Is there a gap in a four-state chain with the moves 00 ↔ 12, 11 ↔ 30 and 13 ↔ 31?

Each site of an infinite chain has the states |0⟩, |1⟩, |2⟩, |3⟩, and H = Σhᵢ, where hᵢ acts on 2 consecutive sites as P₁ + P₂ + P₃ + P₄, with orthogonal projectors on
P₁: |00⟩ − 2|12⟩
P₂: |11⟩ − |30⟩
P₃: 2|13⟩ − |31⟩
P₄: the span of |03⟩, |10⟩, |22⟩
Bound Δ, the infimum of the positive spectrum over all finite defects and domain walls between zero-energy states.

All bounds are rounded outwards (lower ones down, upper ones up). The percentage width comes from the printed bounds, as does the percentage after “at least”, which is rounded down.

The moves conserve the count N(1) − N(2) + 2N(3). Up to period 3, the repeating patterns on which no term acts are 3, 02, 23 and 233.

Upper bounds. H maps a finite defect in such patterns only to other shapes and positions of it, and any positive level among these is at least Δ (z is the Bloch phase per step, tried at ±1). A search of hundreds of defects for low levels gave these examples:
- …333 1 333… only hops, in steps of 1. On it 5H = 5 − 2z − 2z⁻¹. At z = 1 this is 1/5.
- …333 2002 333… and …333 2122 333… form a closed class, which stays in place. On it 5H = [[1,−2], [−2,9]]. Here the lowest level is (5 − 2√5)/5 ≤ 0.1056.
- …333 21 2020…, …333 200 0202… and …333 2012 2020… form a closed class, which stays in place. On it 5H = [[4,−2,0], [−2,2,−2], [0,−2,9]]. Here the lowest level is (5 − √21)/5 ≤ 0.0834849.

On 3 sites, h₁+h₂ splits the strings on which it acts into connected classes. Those with the lowest nonzero levels are:
002 122: [[1,−2], [−2,9]]/5, characteristic polynomial 5x² − 10x + 1, eigenvalues (5 − 2√5)/5, (5 + 2√5)/5
003 123 (and 1 more with this spectrum): [[6,−2], [−2,4]]/5, characteristic polynomial 5x² − 10x + 4, eigenvalues (5 − √5)/5, (5 + √5)/5
011 030: [[1,−1], [−1,3]]/2, characteristic polynomial 2x² − 4x + 1, eigenvalues (2 − √2)/2, (2 + √2)/2
100 112 302: [[12,−4,0], [−4,13,−5], [0,−5,5]]/10, characteristic polynomial (x − 1)(5x² − 10x + 2), eigenvalues (5 − √15)/5, 1, (5 + √15)/5
110 132 300 312: [[15,0,−5,0], [0,8,0,−4], [−5,0,7,−4], [0,−4,−4,10]]/10, characteristic polynomial 25x⁴ − 100x³ + 131x² − 62x + 8, eigenvalues 0.204, 0.645, 1.36, 1.80
111 130 301 310: [[10,−5,−5,0], [−5,13,0,−4], [−5,0,5,0], [0,−4,0,12]]/10, characteristic polynomial 20x⁴ − 80x³ + 103x² − 46x + 4, eigenvalues 0.113, 0.748, 1.25, 1.89
113 131 303 311 330: [[13,−4,−5,0,0], [−4,10,0,−4,0], [−5,0,15,0,0], [0,−4,0,7,−5], [0,0,0,−5,5]]/10, characteristic polynomial (x − 1)(100x⁴ − 400x³ + 484x² − 168x + 1), eigenvalues 0.00606, 0.585, 1, 1.41, …

Lower bounds. Let εₘ be the least nonzero level of m consecutive terms with open ends. Terms more than 1 apart commute, so their products are ≥ 0, and ‖h‖ ≤ 1. Squaring the block and adding its translates, as Knabe did, then gives Δ ≥ (mεₘ − 1)/(m − 1), which no length below makes positive. More flexibly, a semidefinite program makes Σᵢⱼhᵢhⱼ/(m − |i − j|) − γΣhᵢ/m + Y⊗1 − 1⊗Y ≥ 0 on the block, where Y acts on the excited states of m − 1 terms, within each class of strings that they connect. Over all translates Y cancels and only distant products are missing, so H² ≥ γH and Δ ≥ γ.
m | largest matrix | εₘ ≥ | in the class of | unknowns in Y | γ | seconds
2 | 5 | 0.00605 | 113 | 6 | fails (≈ −0.79) | 0.04
3 | 12 | 0.00605 | 2113 | 77 | 0.08331 | 0.3
4 | 37 | 0.00605 | 02113 | 587 | 0.0834848 | 1
5 | 109 | 0.00605 | 202113 | – | not run | 0.5

What mattered at m = 4. Each version of that inequality is limited by a worst block state (uncertified), whose products at distance 0, 1, … add up to about the best γ, in units of its energy. With Y = 0 it has ≈0, ≈0, 50, 50% of its energy on successive terms (averaged over degenerate states), whereas Y forces equal shares.
version | % of its energy in the leading parts of h | products by distance | γ
Y = 0 | P₂: 45, P₃: 32, P₄: 23 | 1.000, −1.325, ≈0, ≈0 | none
no products beyond distance 1 | P₁: 35, P₂: 27, P₄: 26, P₃: 12 | 1.0000, −0.9320 | 0.0680
full | P₁: 52, P₄: 48 | 1.0000, −0.9165, ≈0, ≈0 | 0.0834848

So 0.0834848 ≤ Δ ≤ 0.0834849, a width of under 0.001% of the upper bound. The level ε₅ ≤ 0.00606, with ≈0, ≈0, ≈0, 50, 50% of its energy on successive terms (averaged over its degenerate states), lies at least 92% below Δ: the ends put it inside the bulk gap.